One- and two-photon Jaynes–Cummings model: lowest level of a sector

A doublet (σz = ±1, σ₊ = σ₋† = |↑⟩⟨↓|) couples to an untruncated oscillator a. In units of a's quantum,
H = a†a + 0.25σz + 0.4(a²σ₊ + a†²σ₋) + 0.8(aσ₊ + a†σ₋).
Enclose the lowest energy E among the states that H connects to |1,↓⟩ (one quantum).

Bounds are rounded outwards (lower ones down, upper ones up). Gaps, misses and percentage errors come from the printed numbers.

a²σ₊ annihilates |1,↓⟩, and aσ₊ and a†²σ₋ alternately generate |1,↓⟩, |0,↑⟩, |2,↓⟩, |1,↑⟩, |3,↓⟩, …. In this chain d(n) = ⟨n|H|n⟩ and β(n) = ⟨n−1|H|n⟩², counting sites from 0.
|j+1,↓⟩: d(2j) = (j+1) − 0.25 = j + 0.75, β(2j) = 0.16j(j+1).
|j,↑⟩: d(2j+1) = j + 0.25, β(2j+1) = 0.64(j+1).
Thus d = 0.75, 0.25, 1.75, 1.25, 2.75, 2.25, 3.75, 3.25, … and β = 0, 0.64, 0.32, 1.28, 0.96, 1.92, 1.92, 2.56, ….

For any weight q > 0, a link can lower the energy by at most qψ(n)² + (β/q)ψ(n−1)², by a completed square. So H ≥ diag R, with R(n) = d(n) − q(n) − β(n+1)/q(n+1) and q(0) = 0. The weights q(2j) = 0.5(j+1) and q(2j+1) = 0.5(j+1) give, for n ≥ 1,
R(2j) = j + 0.75 − 0.5(j+1) − 1.28 = 0.5j − 1.03,
R(2j+1) = j + 0.25 − 0.5(j+1) − 0.32(j+1) = 0.18j − 0.57.
So R = −0.53, −0.57, −0.53, −0.39, −0.03, … and E ≥ R(1) = −0.57.

Now keep sites 0 to 7 exact. For the tail, q(2j) = 0.64(j+1) and q(2j+1) = 0.64(j+1) give, for n ≥ 1,
R(2j) = j + 0.75 − 0.64(j+1) − 1 = 0.36j − 0.89,
R(2j+1) = j + 0.25 − 0.64(j+1) − 0.25(j+1) = 0.11j − 0.64.
Beyond site 7, R(n) ≥ R(9) = −0.2 ≥ x = −0.506, so there the pivots of H − x, eliminated inwards by p(n) = d(n) − x − β(n+1)/p(n+1), are at least q(n). From q(8) = 3.2, rounding down:
p(7): 3.756 − 3.2/3.2 → 2.756
p(6): 4.256 − 2.56/2.756 → 3.327
p(5): 2.756 − 1.92/3.327 → 2.178
p(4): 3.256 − 1.92/2.178 → 2.374
p(3): 1.756 − 0.96/2.374 → 1.351
p(2): 2.256 − 1.28/1.351 → 1.308
p(1): 0.756 − 0.32/1.308 → 0.511
p(0): 1.256 − 0.64/0.511 → 0.003
All are positive, so E ≥ −0.506. The state ψ = (32, −50, 22, −18, 7, −5, 2, −1) has Σψ² = 4411 and Σdψ² = 768 + 625 + 847 + 405 + 134.75 + 56.25 + 15 + 3.25 = 2854.25, and the links subtract 2(1600√0.64 + 1100√0.32 + 396√1.28 + 126√0.96 + 35√1.92 + 10√1.92 + 2√2.56) ≥ 5078.5, so ⟨H⟩ ≤ (2854.25 − 5078.5)/4411 ≤ −0.504.

The coupling lowers the level by S = d(1) − E ≈ 0.755. Each row is a separate certificate, whose pivots keep more digits than the worked ones.
last site kept | lower (pivots) | upper (chain cut there) | gap/S | time
1 | −0.53 (tail) | −0.33 | 0.26 | 2 ms
2 | −0.530 (tail) | −0.436 | 0.12 | 3 ms
4 | −0.5065 | −0.4973 | 0.012 | 4 ms
7 | −0.50487 | −0.50466 | 2.8e-4 | 3 ms
9 | −0.5047917 | −0.5047826 | 1.2e-5 | 4 ms
12 | −0.504788254 | −0.504788220 | 4.5e-8 | 3 ms
(tail): set by the least R further out.

The bound −0.57 misses by 8.6% of S, of which 56% is ⟨R⟩ − R(1) and 44% the dropped squares. Uncertified, ⟨a†a⟩ ≈ 0.571 and ⟨σz⟩ ≈ 0.298.

Second-order perturbation theory about site 1 gives 0.25 − 0.64/0.5 − 0.32/1.5 ≈ −1.243, which is too low by 98% of S.

With the couplings scaled by λ, new round weights, and the miss and S taken from each row's upper bound:
λ | bound from the least R | E | its miss/S
0.25 | 0.1500 | [0.1679, 0.1680] | 22%
0.5 | −0.0500 | [−0.0134, −0.0133] | 14%
1.5 | −2.45 | [−1.27, −1.26] | 79%